Width of the first band of the optical superlattice −1.5 cos 2x − 4 cos 4x − 5 cos 6x + 4 cos 8x

An atom on the infinite line has H = −d²/dx² + V with V = −1.5 cos 2x − 4 cos 4x − 5 cos 6x + 4 cos 8x, of period π, in recoil units. Bound the width of band 1, counting the lowest as 1.

Bounds are rounded outwards (lower ones down, upper ones up). Percentages, and bounds on the width for this V, come from the printed numbers.

V is even, so by Floquet theory gap n lies between the levels aₙ and bₙ that grow out of cos nx and sin nx. Band 1 runs from a₀ to min(a₁, b₁), and bounding all three as below shows that these are a₀ and a₁. Subdividing the period proves V ≥ v = −6.55, against −14.5 from the amplitudes alone.

a₀ is the lowest level among 1, cos 2x, cos 4x, …, where
V × 1 = −1.5 cos 2x − 4 cos 4x − 5 cos 6x + 4 cos 8x
V cos 2x = −0.75 − 2 cos 2x − 3.25 cos 4x − 2.5 cos 8x + 2 cos 10x
V cos 4x = −2 − 3.25 cos 2x + 2 cos 4x − 0.75 cos 6x − 2 cos 8x − 2.5 cos 10x + 2 cos 12x
V cos 6x = −2.5 − 0.75 cos 4x − 0.75 cos 8x − 2 cos 10x − 2.5 cos 12x + 2 cos 14x
Twice the mean of f(H − E)g, for f and g up to cos 6x, is the matrix

  [−2E, −1.5, −4, −5]
  [−1.5, 2 − E, −3.25, 0]
  [−4, −3.25, 18 − E, −0.75]
  [−5, 0, −0.75, 36 − E]

At E = −1.553 its pivots in Gaussian elimination (exact in sign) are 3.11, 2.83, 4.91 and −0.0270. As one is negative, min–max gives a₀ < −1.553. On the omitted waves H − E ≥ q² + v − E, where q ≥ 8 is the wave number. So the Schur complement is at least the matrix minus Σ uuᵀ/(q² + v − E), with u each wave's column of couplings. For the lower bound take E = −1.568:

omitted | u | denominator
cos 8x | (4, −2.5, −2, −0.75) | 64 − 6.55 + 1.568 = 59.018
cos 10x | (0, 2, −2.5, −2) | 100 − 6.55 + 1.568 = 95.018
cos 12x | (0, 0, 2, −2.5) | 144 − 6.55 + 1.568 = 139.018
cos 14x | (0, 0, 0, 2) | 196 − 6.55 + 1.568 = 191.018

The entries that change are
(1, 1): 3.136 − 16/59.018 ≈ 2.86490
(1, 2): −1.5 + 10/59.018 ≈ −1.33056
(1, 3): −4 + 8/59.018 ≈ −3.86445
(1, 4): −5 + 3/59.018 ≈ −4.94917
(2, 2): 3.568 − 6.25/59.018 − 4/95.018 ≈ 3.42000
(2, 3): −3.25 − 5/59.018 + 5/95.018 ≈ −3.28210
(2, 4): 0 − 1.875/59.018 + 4/95.018 ≈ 0.01033
(3, 3): 19.568 − 4/59.018 − 6.25/95.018 − 4/139.018 ≈ 19.40567
(3, 4): −0.75 − 1.5/59.018 − 5/95.018 + 5/139.018 ≈ −0.79207
(4, 4): 37.568 − 0.5625/59.018 − 4/95.018 − 6.25/139.018 − 4/191.018 ≈ 37.45047

The pivots become 2.86, 2.80, 4.99 and 0.0249. As none is negative, a₀ ≥ −1.568.

a₁ is the lowest level among cos x, cos 3x, cos 5x, …, where
V cos x = −0.75 cos x − 2.75 cos 3x − 4.5 cos 5x − 0.5 cos 7x + 2 cos 9x
V cos 3x = −2.75 cos x − 2.5 cos 3x + 1.25 cos 5x − 2 cos 7x − 2.5 cos 9x + 2 cos 11x
V cos 5x = −4.5 cos x + 1.25 cos 3x − 0.75 cos 7x − 2 cos 9x − 2.5 cos 11x + 2 cos 13x
V cos 7x = −0.5 cos x − 2 cos 3x − 0.75 cos 5x − 0.75 cos 9x − 2 cos 11x − 2.5 cos 13x + 2 cos 15x
Up to cos 7x the matrix is

  [0.25 − E, −2.75, −4.5, −0.5]
  [−2.75, 6.5 − E, 1.25, −2]
  [−4.5, 1.25, 25 − E, −0.75]
  [−0.5, −2, −0.75, 49 − E]

At E = −1.373 its pivots are 1.62, 3.21, 1.25 and −0.789. As one is negative, a₁ < −1.373. For the lower bound take E = −1.383:

omitted | u | denominator
cos 9x | (2, −2.5, −2, −0.75) | 81 − 6.55 + 1.383 = 75.833
cos 11x | (0, 2, −2.5, −2) | 121 − 6.55 + 1.383 = 115.833
cos 13x | (0, 0, 2, −2.5) | 169 − 6.55 + 1.383 = 163.833
cos 15x | (0, 0, 0, 2) | 225 − 6.55 + 1.383 = 219.833

The entries that change are
(1, 1): 1.633 − 4/75.833 ≈ 1.580253
(1, 2): −2.75 + 5/75.833 ≈ −2.684066
(1, 3): −4.5 + 4/75.833 ≈ −4.447253
(1, 4): −0.5 + 1.5/75.833 ≈ −0.480220
(2, 2): 7.883 − 6.25/75.833 − 4/115.833 ≈ 7.766050
(2, 3): 1.25 − 5/75.833 + 5/115.833 ≈ 1.227231
(2, 4): −2 − 1.875/75.833 + 4/115.833 ≈ −1.990193
(3, 3): 26.383 − 4/75.833 − 6.25/115.833 − 4/163.833 ≈ 26.251880
(3, 4): −0.75 − 1.5/75.833 − 5/115.833 + 5/163.833 ≈ −0.782427
(4, 4): 50.383 − 0.5625/75.833 − 4/115.833 − 6.25/163.833 − 4/219.833 ≈ 50.284706

The pivots become 1.58, 3.21, 1.26 and 0.882. As none is negative, a₁ ≥ −1.383.

So 0.17 ≤ a₁ − a₀ ≤ 0.195. With other numbers of waves in each sector:

waves | a₀ | a₁ | uncertainty/width | time
1 | [−3.2, 0.1] | [−2.4, 0.3] | 3250% | 2 ms
2 | [−2.2, −0.4] | [−1.58, −0.78] | 1408% | 2 ms
3 | [−1.64, −1.28] | [−1.388, −1.345] | 218% | 2 ms
4 | [−1.568, −1.553] | [−1.3826, −1.3734] | 13% | 2 ms
5 | [−1.56657, −1.56556] | [−1.38194, −1.38113] | 0.99% | 2 ms
6 | [−1.56655, −1.56597] | [−1.38192, −1.38150] | 0.54% | 2 ms
7 | [−1.56654, −1.56629] | [−1.381904, −1.381876] | 0.15% | 3 ms
8 | [−1.5665240, −1.5665224] | [−1.38190295, −1.38190242] | 0.0012% | 2 ms
9 | [−1.56652391, −1.56652388] | [−1.38190294, −1.38190291] | 3.2×10⁻⁵% | 2 ms

The width therefore lies in [0.18462094, 0.18462100], about 18% of the free value 1 − 0.

A band's Wannier function is centred on x = 0 if its two edges have the same parity, and on π/2 otherwise (Kohn, Zak). Certified with up to 24 waves, and rounded outwards:

band | bottom | top | centre
1 | a₀ ≥ −1.57 | a₁ ≤ −1.38 | 0
2 | b₁ ≥ 1.12 | a₂ ≤ 1.98 | π/2
3 | b₂ ≥ 5.03 | a₃ ≤ 6.95 | π/2

Changing one amplitude:

amplitude of cos 8x | width of band 1
−4 | [0.0772, 0.0773]
0 | [0.121, 0.122]
2 | [0.150, 0.151]
4 | [0.184, 0.185]
8 | [0.270, 0.271]
12 | [0.382, 0.383]